A one-dimensional cluster A₃B₃ with contact forces

The real line holds three bosons A of mass 9 and three bosons B of mass 4. H = Σpᵢ²/2mᵢ + Σgᵢⱼδ(xᵢ − xⱼ) over 15 pairs (ħ = 1), where g(AA) = −1, g(AB) = −4 and g(BB) = 1. Is A₃B₃ stable, and where is the bottom E of its spectrum?

Decimal bounds, including those on the margin of stability, are rounded outwards (lower ones down, upper ones up). Percentages come from the printed bounds.

A pair of reduced mass μ has the cusp exp(−κ|x|), with κ = −μg: κ(AA) = 1 × 9/2 = 9/2, κ(AB) = 4 × 36/13 = 144/13 and κ(BB) = −1 × 2 = −2. So A₂ is bound at −½ × 9/2 × 1 = −9/4 and AB is bound at −½ × 144/13 × 4 = −288/13.

Hall–Post: the internal kinetic energy is the sum of the pairs' relative ones with weights (mᵢ + mⱼ)/39, and each weight divides that pair's energy. Dropping the BB repulsion leaves E ≥ −3 × (9/4)/(6/13) − 9 × (288/13)/(1/3) = −63729/104 ≥ −612.7789.

Barta: E is at least the least Hψ/ψ of any positive ψ. The product ψ of the 15 cusps cancels every δ, and decays in each gap at the rate a = Σκ of the pairs spanning it. With vᵢ = −∂ᵢ ln ψ/mᵢ, the ten orderings up to reflection have
ordering | a | v | Hψ/ψ = −Σ½mv² | probability, rounded to sum to 1
AAABBB | 549/13, 981/13, 1296/13, 812/13, 380/13 | −61/13, −48/13, −35/13, 121/13, 108/13, 95/13 | −7945/13 | 0.0390
AABABB | 549/13, 981/13, 785/13, 812/13, 380/13 | −61/13, −48/13, 49/13, −3/13, 108/13, 95/13 | −5641/13 | 0.0645
AABBAB | 549/13, 981/13, 785/13, 641/13, 380/13 | −61/13, −48/13, 49/13, 36/13, 29/13, 95/13 | −56341/169 | 0.0817
AABBBA | 549/13, 981/13, 785/13, 641/13, 549/13 | −61/13, −48/13, 49/13, 36/13, 23/13, 61/13 | −52309/169 | 0.0565
ABAABB | 549/13, 641/13, 785/13, 812/13, 380/13 | −61/13, −23/13, −16/13, −3/13, 108/13, 95/13 | −60373/169 | 0.0987
ABABAB | 549/13, 641/13, 785/13, 641/13, 380/13 | −61/13, −23/13, −16/13, 36/13, 29/13, 95/13 | −3337/13 | 0.1250
ABABBA | 549/13, 641/13, 785/13, 641/13, 549/13 | −61/13, −23/13, −16/13, 36/13, 23/13, 61/13 | −39349/169 | 0.0865
ABBAAB | 549/13, 641/13, 785/13, 641/13, 380/13 | −61/13, −23/13, −36/13, 16/13, 29/13, 95/13 | −3337/13 | 0.1250
BAAABB | 380/13, 641/13, 785/13, 812/13, 380/13 | −95/13, −29/13, −16/13, −3/13, 108/13, 95/13 | −64405/169 | 0.1425
BAABAB | 380/13, 641/13, 785/13, 641/13, 380/13 | −95/13, −29/13, −16/13, 36/13, 29/13, 95/13 | −47413/169 | 0.1806
The least value, in AAABBB, proves E ≥ −7945/13 ≥ −611.1539. The probabilities go as 1/Πa, and averaging with their unrounded values gives E ≤ −321.1074.

The v need not be a gradient. Squaring ∂ᵢ + mᵢvᵢ proves E ≥ −max Σ½mv² whenever the separation speeds of two neighbours, before and after their exchange, add up to at least −2g: 2 for AA, 8 for AB and −2 for BB. The optimum rounds to this, with v reversed and negated in mirror images.
ordering | v | Σ½mv²
AAABBB | −3.7, −2.7, −1.7, 7.06, 6.06, 5.06 | 331.7566
AABABB | −4.45, −3.45, 1.91, 1.15, 7.12, 6.12 | 332.21755
AABBAB | −4.69, −3.69, 2.47, 1.47, 3.5, 7.08 | 332.1563
AABBBA | −4.7, −3.7, 3.14, 2.14, 1.14, 5.56 | 331.5988
ABAABB | −5.2, −2.95, −0.31, 0.69, 7.39, 6.39 | 332.5483
ABABAB | −5.55, −2.77, −0.93, 2.14, 3.44, 7.49 | 332.4597
ABABBA | −5.63, −2.34, −1.18, 2.82, 1.82, 5.77 | 332.2007
ABBAAB | −5.59, −2.13, −3.13, 1.8, 2.8, 7.51 | 331.94425
BAAABB | −7.67, −1.92, −0.92, 0.08, 7.44, 6.44 | 331.7386
BAABAB | −7.77, −2.55, −1.55, 2.45, 3.09, 7.63 | 332.22355
In BAAABB, for instance, BA has 5.75 + 2.25 = 8 with ABAABB, AA has 2 × 1 = 2, AB has 7.36 + 0.64 = 8 with BAABAB and BB has 2 × (−1) = −2. Hence E ≥ −332.5483.

For an upper bound, let the rate in a gap depend freely on the two groups that it separates: a = 45.3 for A–A₂B₃, 28.8 for B–A₃B₂, 74.5 for A₂–AB₃, 54.1 for AB–A₂B₂, 58.3 for B₂–A₃B, 88.1 for A₃–B₃ and 63.9 for A₂B–AB₂.
ordering | probability | v | Σ½mv² | contacts Σga
AAABBB | 0.0546 | −151/30, −146/45, −68/45, 7.45, 7.375, 7.2 | 495.1 | −45.3 − 74.5 − 352.4 + 58.3 + 28.8 = −385.1
AABABB | 0.0753 | −151/30, −146/45, 2.65, 28/45, 7.375, 7.2 | 389.6 | −45.3 − 298 − 255.6 − 233.2 + 28.8 = −803.3
AABBAB | 0.0812 | −151/30, −146/45, 2.65, 2.45, 253/90, 7.2 | 326.7 | −45.3 − 298 + 63.9 − 216.4 − 115.2 = −611
AABBBA | 0.0516 | −151/30, −146/45, 2.65, 2.45, 2.2, 151/30 | 311.1 | −45.3 − 298 + 63.9 + 54.1 − 181.2 = −406.5
ABAABB | 0.1037 | −151/30, −2.2, −49/45, 28/45, 7.375, 7.2 | 343.2 | −181.2 − 216.4 − 63.9 − 233.2 + 28.8 = −665.9
ABABAB | 0.1118 | −151/30, −2.2, −49/45, 2.45, 253/90, 7.2 | 280.3 | −181.2 − 216.4 − 255.6 − 216.4 − 115.2 = −984.8
ABABBA | 0.0711 | −151/30, −2.2, −49/45, 2.45, 2.2, 151/30 | 264.7 | −181.2 − 216.4 − 255.6 + 54.1 − 181.2 = −780.3
ABBAAB | 0.1118 | −151/30, −2.2, −2.45, 49/45, 253/90, 7.2 | 280.3 | −181.2 + 54.1 − 255.6 − 54.1 − 115.2 = −552
BAAABB | 0.1631 | −7.2, −253/90, −49/45, 28/45, 7.375, 7.2 | 358.8 | −115.2 − 54.1 − 63.9 − 233.2 + 28.8 = −437.6
BAABAB | 0.1758 | −7.2, −253/90, −49/45, 2.45, 253/90, 7.2 | 295.8 | −115.2 − 54.1 − 255.6 − 216.4 − 115.2 = −756.5
The unrounded entries give E ≤ −326.2263, and sums of 3, 8 and 24 such functions, which lack in–out correlation between identical particles, give −326.6250, −327.2268 and −327.5200 (1.3 s).

Against E ≤ −327.5200, relative gaps are 87% for Hall–Post, 87% for Barta and 1.4% for the unrounded v, whose bound is −332.1001 (40 ms). Dropping the BB repulsion lowers that to −369.389. Uncertified, the optimum's multipliers (and the trial state) give probability 0.162 (0.175) to BAABAB, 0.170 (0.160) to BAAABB and 0.098 (0.111) to ABBAAB, the trial state's three likeliest orderings, while ⟨δ⟩ is 18.35 (18.96) for AA, 17.88 (17.60) for AB and 11.55 (11.85) for BB.

The same bound on the fragments gives thresholds of at least −223.7304 for B + A₃B₂, at least −168.6921 for A + A₂B₃, at least −138.5292 for AB + A₂B₂, at least −113.3657 for B₂ + A₃B, at least −100.1805 for A₂B + AB₂, at least −57.5103 for A₂ + AB₃ and −9 for A₃ + B₃. So A₃B₃ is stable, by at least 103.7896, or about 32% of |E|.